Effective mass along ∇y from the ground state's density, in a rectangular lattice with plane group p2mg

In the infinite continuum, H = −∇² + (∇²√ρ)/√ρ has ground state √ρ, where

ρ = 1 + 0.5 C₁ − 0.7 C₂
C₁ = cos y
C₂ = sin x sin y

The coordinates are the phases of the reciprocal basis vectors, in which ∇² = ∂x² + 0.5∂y². For small k along ∇y the lowest band is φ|k|². Bound φ = m/m*, which is also a mean-field condensate's superfluid fraction at this density.

Bounds are rounded outwards (lower ones down, upper ones up). Percentages come from the printed numbers.

For periodic u, the state √ρ exp(iκ(y + u)) has energy κ²J, where J = ⟨ρ|∇(y + u)|²⟩ is a mean over the cell. The best u is exact to order κ², so φ = min J/0.5. Subdividing the cell proves 0.13 ≤ ρ ≤ 1.87, so φ ≥ 0.13. By Cauchy–Schwarz, any conserved current also gives a lower bound. A uniform one gives φ ≥ 1/⟨1/ρ⟩ ≥ 0.67, and straight streamlines (Leggett) the mean of each line's harmonic mean, φ ≥ 0.69. At fixed y, ρ averages to 1 + 0.5 cos y, so the best u(y) gives the harmonic mean of that, φ ≤ 0.87.

Any u has a residual r = ∇·ρ∇(y + u), and correcting it would lower J by exactly ⟨r (−∇·ρ∇)⁻¹ r⟩. Replacing ρ there by its extremes puts the minimum between J − R/0.13 and J − R/1.87, where R = ⟨r (−∇²)⁻¹ r⟩. These six waves are needed, with −∇²f = tf:

wave | t | mean square
f₁ = sin y | 0.5 | 1/2
f₂ = sin x cos y | 1.5 | 1/4
f₃ = sin x | 1 | 1/2
f₄ = sin 2y | 2 | 1/2
f₅ = sin x cos 2y | 3 | 1/4
f₆ = cos 2x sin 2y | 6 | 1/4

∇y·∇C₁ = −0.5 f₁ and ∇y·∇C₂ = 0.5 f₂. So u = 0 has r = −0.25 f₁ − 0.35 f₂ and R = 0.25²×(1/2)/0.5 + 0.35²×(1/4)/1.5 ≈ 0.08292, giving −0.28 ≤ φ ≤ 0.92, which gains nothing from below. Next vary u in f₁ and f₂.

−∇·(C₁∇f₁) = (1/2) f₄
−∇·(C₂∇f₁) = −(1/2) f₅
−∇·(C₁∇f₂) = (1/2) f₃ + f₅
−∇·(C₂∇f₂) = (1/4) f₄ − (3/4) f₆

With coefficients c₁ and c₂, J = 0.5 + 0.25 c₁ + 0.175 c₂ + 0.25 c₁² + 0.375 c₂². Near its minimum, u = −0.5 f₁ − 0.23 f₂ has J ≈ 0.417 and
r = −0.005 f₂ + 0.0575 f₃ + 0.08475 f₄ + 0.29 f₅ + 0.12075 f₆.
Then R ≈ 0.0111 (its largest parts being 63% from f₅, 16% from f₄ and 15% from f₃), so 0.66 ≤ φ ≤ 0.83. The best u has the symmetry of ∇y·∇ρ, and all such waves up to a cutoff give:

symmetrized waves in u | J/0.5 ≤ | φ ≥ | φ ≤ | width/(1 − φ) | time
3 with t ≤ 1.5 | 0.84 | 0.67 | 0.82 | 76% | 0.8 ms
7 with t ≤ 4.5 | 0.810 | 0.772 | 0.808 | 18% | 9 ms
16 with t ≤ 12 | 0.8033 | 0.8014 | 0.8031 | 0.86% | 0.8 ms
37 with t ≤ 28.5 | 0.802844 | 0.802770 | 0.802839 | 0.035% | 0.9 ms
82 with t ≤ 68 | 0.80282440 | 0.80282356 | 0.80282434 | 0.00040% | 1 ms

So 1.2456024 ≤ m*/m ≤ 1.2456038. Second order in ρ − 1 gives 1 − 0.08292/0.5, which is provably too high, by about 16% of 1 − φ. Along ∇x, φ lies in [0.903, 0.904], so that direction is lighter.

Changing the modulation gives:

ρ | second order | certified φ
1 + 0.25 C₁ − 0.35 C₂ | 0.959 | [0.957, 0.958]
1 − 0.7 C₂ | 0.959 | [0.956, 0.957]
1 + 0.5 C₁ | 0.875 | [0.866, 0.867]